Closing an energy window from both sides: 6 electrons in 6 orbitals of the molecule NC=C=C=[SiH2] with its N–H6 and N–H7 bonds stretched to 2.55 Å

The molecule C₃H₅NSi (SMILES NC=C=C=[SiH2], with its heavy atoms numbered from the left), with its N–H6 and N–H7 bonds stretched from 1.01 to 2.55 Å. Bond lengths in Å: N–C2 1.41; C2–C3 1.32; C3–C4 1.26. We keep 6 electrons in 6 localized RHF/6-31G orbitals, and freeze the other 38. Filled in the mean field: 1 = σ(H6–N–H7), 2 = s(H6) + s(H7), 3 = π(N–C2–C3). Empty: 4 = σ*(H6–N–H7), 5 = π*(N–C2), 6 = π*(C2–C3–C4).

H = Σ h_pq E_pq + ½ Σ (pq|rs)(E_pq E_rs − δ_qr E_ps), where E_pq = a_p†a_q + b_p†b_q, and a and b annihilate up and down electrons. Our bounds are for this finite model, defined by these rounded integrals, with h_pq = h_qp, (pq|rs) = (qp|rs) = (rs|pq) and all others zero. Repulsion integrals under 10 were replaced by their mean field. All energies are in millihartree.
h11 = −1838, h22 = −1344, h33 = −1794, h44 = −1486, h55 = −1768, h66 = −1044, h12 = −3, h13 = 9, h14 = 312, h23 = −143, h25 = −182, h26 = −25, h35 = −182, h36 = −107, h45 = 5, h46 = −4, h56 = −13
(11|11) = 434, (11|22) = 260, (11|33) = 295, (11|44) = 346, (11|55) = 417, (11|66) = 202, (22|22) = 286, (22|33) = 186, (22|44) = 306, (22|55) = 239, (22|66) = 165, (33|33) = 409, (33|44) = 223, (33|55) = 378, (33|66) = 346, (44|44) = 363, (44|55) = 317, (44|66) = 170, (55|55) = 509, (55|66) = 254, (66|66) = 472
(12|12) = 57, (14|14) = 131, (15|15) = 22, (23|23) = 14, (24|24) = 135, (25|25) = 44, (26|26) = 17, (35|35) = 97, (36|36) = 67, (45|45) = 30, (56|56) = 21
(11|14) = −125, (11|23) = 45, (11|25) = 54, (11|35) = 86, (11|36) = 33, (22|14) = 33, (22|23) = 13, (22|25) = −24, (22|26) = −25, (22|35) = 28, (33|14) = −86, (33|23) = 12, (33|25) = 57, (33|26) = 27, (33|35) = −32, (33|36) = 41, (33|56) = −47, (44|14) = −15, (44|23) = 27, (44|26) = −28, (44|35) = 55, (44|36) = 21, (55|14) = −141, (55|23) = 51, (55|25) = 89, (55|35) = 81, (55|36) = 54, (55|56) = −28, (66|14) = −34, (66|23) = −23, (66|24) = 10, (66|25) = 26, (66|26) = 54, (66|35) = −57, (66|36) = −52, (66|56) = −14
(12|15) = −12, (12|16) = −10, (12|24) = 82, (12|45) = −37, (12|46) = −19, (14|23) = −24, (14|25) = −67, (14|26) = −18, (14|35) = −47, (14|36) = −15, (14|56) = 11, (15|24) = −32, (16|24) = −17, (23|25) = 14, (23|35) = 28, (23|36) = 15, (24|45) = −51, (24|46) = −30, (25|26) = 13, (25|35) = 28, (26|36) = −16, (35|36) = −11, (35|56) = 25, (36|56) = −26, (45|46) = 13

We want a narrow window on the energy E of the lowest singlet. Is the lower bound or the trial state more at fault? The variational 2-RDM (two-electron reduced density matrix) lower bound, or bootstrap, is a semidefinite program. Its unknowns are the one- and two-body moments (expectation values), and it minimizes ⟨H⟩ under conditions that the true state meets. The moments that it finds, the minimizer, need not be those of any state. They can be taken real, and averaged over spin rotations. We start with the sum rules ⟨N⟩ = 6, ⟨E_pq N⟩ = 6⟨E_pq⟩ and ⟨S²⟩ = 0, and with ⟨O†O⟩ ≥ 0 for every O that removes two electrons (the P condition), adds two (Q) or moves one (G). At each step we try further conditions, going on to larger ones, up to a limit, if none gains much. We shortlist them by their results, and from that list keep the cheapest that gains at least three quarters as much as the best. We then try some larger trial states, and take the smallest that would gain more than that condition did. As if full CI were out of reach, we allow at most 148 coefficients.

For orbital 1, say, α1 = a1†a1, β1 = b1†b1, α1′ = 1 − α1, n1 = E11, m1 = 2 − n1, S1 is its spin, and z1 and s1 project on zero and single occupation. A configuration lists the number of electrons in each orbital. The upper bound comes from a cheap configuration-interaction (CI) trial state, here CI in the configurations 222000, 202200, 022200, 112110 and 121110, at −6133.849. Its main configurations, with their weights rounded down, are 222000 72.5%, 202200 17.0%, 112110 7.8%, 022200 2.0%, 121110 0.54%. We start from the minimizer's likeliest configuration, and add others, now and later, in order of their gains in perturbation theory. Numbers are computed in floating point unless they are called proved. Proved bounds are rounded outwards. Unproved energies and gains can be off by 1 in their last digit, as we round them so that they add up. Working uses the printed numbers, an expectation value given without working uses the unrounded moments, and a 0 may be a small number rounded.

Step 1. P, Q and G give −6224.407, which leaves a gap of 90.558. We show a few of the moments, rounded, in units of 10⁻⁴. We mostly pick ones that differ a lot from the trial state's, or that a test below depends on.
moment | meaning | trial state | minimizer
m1 | holes in σ(H6–N–H7) | 1239 | 4977
n5 | electrons in π*(N–C2) | 835 | 4922
z3 | π(N–C2–C3) empty | 0 | 306
m1n4 | holes in σ(H6–N–H7) times electrons in σ*(H6–N–H7) | 1644 | 7780
S1·S2 | spin correlation of σ(H6–N–H7) and orbital 2 | −496 | −1664
S3·S6 | spin correlation of π(N–C2–C3) and π*(C2–C3–C4) | 0 | −70
E41 | an electron from σ(H6–N–H7) to σ*(H6–N–H7) | 0 | 1625
Against the trial state, the minimizer changes the terms of H that move no electrons by +158.61. Among the others, it saves most on moving an electron from σ(H6–N–H7) to σ*(H6–N–H7) (−92.09), then an electron from orbital 2 to π*(N–C2) (−43.69), then a pair from σ(H6–N–H7) to σ*(H6–N–H7) (−40.13).
With K = n4 + n5 + n6 electrons excited, ⟨K(K − 1)⟩/⟨K⟩ would be 1 for double excitations alone. It is 1.00 in the trial state and 1.54 in the minimizer, whose excitations come in larger bunches.

Erdahl's T1 condition is ⟨O†O + OO†⟩ ≥ 0 for any sum O of products of three annihilators. The three-body terms cancel. T2 is like T1, but for products of a creator followed by two annihilators. The negative eigenvalues of the whole T1 matrix, over spin orbitals, add up to −9777 in those units, with most weight on products of the orbitals 124 (11%), 356 (9%), 224 (7%) and 145 (5%). Those of T2 add up to −45034, led by 2†14 (4%), 2†15 (3%), 5†24 (3%) and 4†14 (3%).

To find the numbered tests, we scan thousands of simple inequalities at the minimizer, and pick a few that it breaks, favouring short ones with a large estimated gain.

(1) X = α1′ + α2′ − α4 takes integer values, so X(X − 1) ≥ 0.
⟨½X(X − 1)⟩ = ⟨α4 + α1′α2′ − α1′α4 − α2′α4⟩ = 2687 + 701 − 2060 − 1413 = −85, which is impossible. The trial state gives 0.

(2) W = S3·S6 − S1·S3 vanishes unless π(N–C2–C3) has an unpaired electron. If only orbital 6 has one too, W ≥ −¾, and if only 1 has, W ≥ −¼. If both have, W is 0 in the quartet and ±½√3 in the doublets. So, rounding down, W ≥ −⅞ s3.
⟨⅞ s3 + S3·S6 − S1·S3⟩ = ⅞(65) + (−70) − 65 ≈ −78, which is impossible. The trial state gives 48. Mixing in 78/126 ≈ 62% of the trial state would repair it, so alone it can close at most that much of the gap.

T2′ extends T2 by letting each of its two squares add its own single annihilators, on any of the same orbitals, to O. Braces limit O to some orbitals. Three sets in braces give the orbitals for each of O's three factors. We can ask that a few orbitals have a positive reduced density matrix, with only the electron numbers and spins that the other orbitals can complete. Its higher moments are new unknowns, shared with any other condition on those orbitals.
A condition's cost is its number of Lagrange multipliers: one for an equation or inequality, and r(r + 1)/2 for each spin block with r rows, which makes 2034 for P, Q and G. Its least eigenvalue is that of its matrix at the current minimizer, in the moments' units, with a row for each distinct product of operators. Its gain is the rise in the bound when we add it and solve again. A density matrix has a row for each allowed state. Higher moments are chosen to make the least eigenvalue as large as possible, even where kept conditions share them.
To search for good orbitals for a type of condition, we estimate the gains of many choices, solve with up to three of the most promising, and list the best. Other candidates may just take the orbitals of a numbered test. In all we solve with 15 conditions, and list 8.
condition | cost | least eigenvalue | gain
(2) alone | 1 | – | 0.171
(1) for every choice of orbitals | 20 | – | 1.018
T2 on {3,6} | 39 | −48 | 0.360
T2′ on {3,6} | 81 | −48 | 0.360
density matrix of {1,2,4} | 105 | −38 | 3.916
density matrix of {1,3,6} | 105 | −7.9 | 0.487
T2′ on {1,2,5}†{5}{1,2} | 192 | −267 | 0.652
T1 on {2,3,5,6} | 220 | −142 | 4.988
We keep the density matrix of {1,2,4}, and the gap falls to 86.642.

We can also lower the upper bound. The trial state has 7 coefficients, one for each spin-adapted configuration, and we try some with more.
trial state | coefficients | fall in energy
the same CI with 112101 and 220020 added | 10 | 13.246
CISD (up to two electrons moved from 222000) | 55 | 29.258
multireference CISD (up to two electrons moved from 222000 or 202200) | 85 | 59.177
multireference CISD (up to two electrons moved from 222000, 202200 or 112110) | 137 | 66.381
We move to the same CI with 112101 and 220020 added, at −6147.095, and the gap falls to 73.396.

Step 2.
moment | meaning | trial state | minimizer
m1 | holes in σ(H6–N–H7) | 1392 | 5040
n5 | electrons in π*(N–C2) | 1019 | 4979
z3 | π(N–C2–C3) empty | 73 | 296
E41 | an electron from σ(H6–N–H7) to σ*(H6–N–H7) | 0 | 1655
E32n6 | an electron from orbital 2 to π(N–C2–C3), times electrons in π*(C2–C3–C4) | 0 | 321
⟨K(K − 1)⟩/⟨K⟩ is 1.40, against 1.00 in the trial state.

The negative eigenvalues of T1 add up to −7544, led by 236 (8%), 124 (7%), 356 (7%) and 145 (7%). Those of T2 add up to −32040, led by 2†15 (3%), 1†24 (3%), 5†24 (3%) and 1†14 (3%).

(3) This tests the amplitude for moving an electron from orbital 2 to π(N–C2–C3) with the T2 operators u = b3†a3a6, v = b2†a3a6 and w = b6†a3a5, writing (u,v) for ⟨u†v + vu†⟩.
(u,u) = ⟨α3β3′α6 + α3′β3α6′⟩ = ⟨α3′ − α3′β3′ − α3′α6 + β3′α6⟩ = 357 − 296 − 226 + 190 = 25
(v,v) = ⟨β2′α3α6 + β2α3′α6′⟩ = ⟨α3′ − β2′α3′ + β2′α6 − α3′α6⟩ = 357 − 159 + 303 − 226 = 275
(w,w) = ⟨α3α5β6′ + α3′α5′β6⟩ = ⟨α5 − α3′α5 + α3′β6 − α5β6⟩ = 2490 − 275 + 190 − 175 = 2230
(u,v) = ⟨b3†b2α3′ − b3†b2α6⟩ = −45 − 99 = −144
(u,w) = ⟨−a6†b6†b3a5⟩ = −237
(v,w) = ⟨−a6†b6†b2a5⟩ = 145
For O = 11u + 4v + w, (O,O) = 121(25) + 16(275) + 2230 + 88(−144) + 22(−237) + 8(145) = −7071, which is impossible. The trial state gives 4440.

We solve with 13 conditions, and list 5.
condition | cost | least eigenvalue | gain
(3) with any coefficients | 6 | −52 | 0.254
T2′ on {1,3} | 81 | −4.6 | 0.000
density matrix of {3,5,6} | 105 | −5.7 | 0.831
T1 on {2,3,5,6} | 220 | −140 | 3.505
T2′ on {1,2,5}†{1}{2,4,5} | 396 | −65 | 0.276
We keep T1 on {2,3,5,6}, and the gap falls to 69.891.

trial state | coefficients | fall in energy
the same CI with 002220, 201210, 012210, 220002, 022020, 200220, 212010 and 012201 added | 18 | 24.508
CISD (up to two electrons moved from 222000) | 55 | 16.012
multireference CISD (up to two electrons moved from 222000 or 202200) | 85 | 45.931
multireference CISD (up to two electrons moved from 222000, 202200 or 112110) | 137 | 53.135
We move to the same CI with 002220, 201210, 012210, 220002, 022020, 200220, 212010 and 012201 added, at −6171.603, and the gap falls to 45.383.

Step 3.
moment | meaning | trial state | minimizer
m1 | holes in σ(H6–N–H7) | 2888 | 5069
n5 | electrons in π*(N–C2) | 2454 | 5022
z3 | π(N–C2–C3) empty | 76 | 251
E41 | an electron from σ(H6–N–H7) to σ*(H6–N–H7) | 107 | 1693
E65m2 | an electron from π*(N–C2) to π*(C2–C3–C4), times holes in orbital 2 | 520 | 1960
Against the trial state, the minimizer changes the terms of H that move no electrons by +111.09. Among the others, it saves most on moving an electron from σ(H6–N–H7) to σ*(H6–N–H7) (−64.78), then an electron from orbital 2 to π*(N–C2) (−39.12), then a pair from σ(H6–N–H7) to σ*(H6–N–H7) (−25.45).
⟨K(K − 1)⟩/⟨K⟩ is 1.37, against 1.15 in the trial state.

The negative eigenvalues of T1 add up to −5390, led by 136 (9%), 245 (7%), 124 (6%) and 356 (6%). Those of T2 add up to −23904, led by 1†24 (3%), 5†36 (2%), 4†14 (2%) and 1†14 (2%).

(4) This tests the amplitude for moving an electron from orbital 2 to π(N–C2–C3) with the T2 operators u = b3†a3a6, v = b2†a3a6 and w = b2†a3a5.
(u,u) = ⟨α3β3′α6 + α3′β3α6′⟩ = ⟨α3′ − α3′β3′ − α3′α6 + β3′α6⟩ = 310 − 251 − 189 + 147 = 17
(v,v) = ⟨β2′α3α6 + β2α3′α6′⟩ = ⟨α3′ − β2′α3′ + β2′α6 − α3′α6⟩ = 310 − 209 + 281 − 189 = 193
(w,w) = ⟨β2′α3α5 + β2α3′α5′⟩ = ⟨α3′ − β2′α3′ + β2′α5 − α3′α5⟩ = 310 − 209 + 1033 − 230 = 904
(u,v) = ⟨b3†b2α3′ − b3†b2α6⟩ = −23 − 83 = −106
(u,w) = ⟨−a6†b2†b3a5⟩ = −120
(v,w) = ⟨a6†a5β2′ − a6†a5α3′⟩ = 380 − (−20) = 400
For O = 4u + 3v − w, (O,O) = 16(17) + 9(193) + 904 + 24(−106) − 8(−120) − 6(400) = −1071, which is impossible. The trial state gives 1062.

Doublet or quartet limits O to that spin.
We solve with 13 conditions, and list 6.
condition | cost | least eigenvalue | gain
(4) with any coefficients | 6 | −44 | 0.218
density matrix of {3,5,6} | 105 | −3.2 | 0.417
doublet T2 on {3,5}†{1,4}{2,3,4} | 253 | −87 | 0.150
T2 on {2,3,6} | 423 | −45 | 0.231
density matrix of {2,3,5,6} | 860 | −3.3 | 2.641
T1 on {1,2,4,5,6} | 875 | −174 | 2.065
We keep the density matrix of {2,3,5,6}, and the gap falls to 42.742.

trial state | coefficients | fall in energy
the same CI with 202020, 002211, 011220 and 122100 added | 22 | 8.838
the same CI with 202020, 002211, 011220, 122100, 201201, 200202, 110112 and 211002 added | 27 | 11.465
CI with at most two singly occupied orbitals | 110 | −41.851
multireference CISD (up to two electrons moved from 222000, 112110 or 202200) | 137 | 28.627
We move to the same CI with 202020, 002211, 011220 and 122100 added, at −6180.441, and the gap falls to 33.904.

Step 4.
moment | meaning | trial state | minimizer
m1 | holes in σ(H6–N–H7) | 3961 | 5163
n5 | electrons in π*(N–C2) | 3533 | 5165
n6 | electrons in π*(C2–C3–C4) | 247 | 1053
E41 | an electron from σ(H6–N–H7) to σ*(H6–N–H7) | 1244 | 1727
E52 | an electron from orbital 2 to π*(N–C2) | 2984 | 2612

The negative eigenvalues of T1 add up to −5005, led by 124 (8%), 356 (7%), 136 (7%) and 245 (6%). Those of T2 add up to −20144, led by 1†24 (3%), 2†15 (3%), 1†14 (3%) and 5†24 (3%).

We solve with 13 conditions, and list 5.
condition | cost | least eigenvalue | gain
T2 on {1,2,3} | 423 | 19 | 0.000
T2′ on {1,2,3} | 606 | 19 | 0.000
T1 on {1,2,4,5,6} | 875 | −160 | 1.893
doublet T2 on {2,3,4,5,6}†{1,2,4}{1,2,4} | 1035 | −132 | 0.457
T2′ on {2,3,5,6}†{2,4}{1,2,4} | 1068 | −110 | 0.434
We keep T1 on {1,2,4,5,6}, and the gap falls to 32.011.

trial state | coefficients | fall in energy
the same CI with 202011 and 212001 added | 24 | 4.329
the same CI with 202011, 212001, 102120, 211020, 022011, 110112, 211002 and 111111 added | 35 | 11.202
CISDT (up to three electrons moved from 222000) | 120 | 5.676
multireference CISD (up to two electrons moved from 222000 or 112110) | 129 | 18.538
We move to the same CI with 202011 and 212001 added, at −6184.770, and the gap falls to 27.682.

Step 5.
moment | meaning | trial state | minimizer
m3 | holes in π(N–C2–C3) | 125 | 563
n5 | electrons in π*(N–C2) | 4122 | 5124
n6 | electrons in π*(C2–C3–C4) | 392 | 999
E41 | an electron from σ(H6–N–H7) to σ*(H6–N–H7) | 1593 | 1782
E52 | an electron from orbital 2 to π*(N–C2) | 3285 | 2706
Against the trial state, the minimizer changes the terms of H that move no electrons by +63.32. Among the others, it saves most on moving an electron from σ(H6–N–H7) to σ*(H6–N–H7) (−25.26), then an electron from orbital 2 to π*(N–C2) (−19.02), then an electron from π*(N–C2) to π*(C2–C3–C4) (−11.80).

The negative eigenvalues of T1 add up to −2300, led by 136 (9%), 245 (8%), 124 (7%) and 356 (7%). Those of T2 add up to −10235, led by 1†14 (3%), 4†14 (3%), 3†34 (3%) and 1†12 (3%).

We solve with 19 conditions, and list 9.
condition | cost | least eigenvalue | gain
T1 on {1,2,3,4} | 220 | −15 | 0.094
T2 on {1,2,3} | 423 | 46 | 0.000
T2′ on {1,2,3} | 606 | 46 | 0.000
doublet T2 on {2,3,4,5,6}†{1,2,4}{1,2,4} | 1035 | −44 | 0.094
T2′ on {1,2,4,5,6}†{1,4}{1,2,4} | 1395 | −28 | 0.148
density matrices of {1,2,3,4} and {1,2,4,5} | 1720 | −3.3 | 1.915
T2 on {1,2,3,5} | 2380 | −37 | 0.042
T2′ on {1,2,4,5}†{1,2,4}{1,3,4} | 2511 | −63 | 0.291
all of T1 | 2695 | −124 | 3.312
We keep all of T1, and the gap falls to 24.370.

trial state | coefficients | fall in energy
the same CI with 102120, 211020, 211002 and 110112 added | 29 | 5.697
CI with a fixed number of electrons in each group of orbitals (2 in {1,4}, 2 in {2,5}, 2 in {3,6}) | 37 | −25.649
CISDT (up to three electrons moved from 222000) | 120 | 1.347
multireference CISD (up to two electrons moved from 222000, 112110 or 212010) | 133 | 16.005
We move to the same CI with 102120, 211020, 211002 and 110112 added, at −6190.467, and the gap falls to 18.673.

We stop here, at our limit of five steps.

These five additions cost 4755. Leaving out each addition in turn would lose 0.059, 0.000, 1.104, 0.000 and 3.312. So T1 on {1,2,4,5,6}, for one, could now be dropped. For comparison, with the last trial state, P, Q and G would leave 19.893 with all of T1 at a cost of 2695, or 15.971 with all of T2′ at a cost of 30201.

For the conditions that we kept, the Lagrange multipliers write H as a constant plus terms with nonnegative expectation values (a sum-of-squares certificate, too long to print). Rounding them and the trial state, checking in exact arithmetic and rounding the result outwards proves −6209.141 ≤ E ≤ −6190.466.
Evaluating the certificate in the trial state shows where the remaining gap is, rounded so as to add up: 2.150 in P, 0.914 in Q, 4.801 in G, 0.130 in the density matrix of {1,2,4}, 6.298 in the density matrix of {2,3,5,6} and 4.380 in all of T1. The other conditions have under 0.001 each. Full CI, which is affordable here, gives −6204.738, so 14.271 of the gap is the trial state's own error.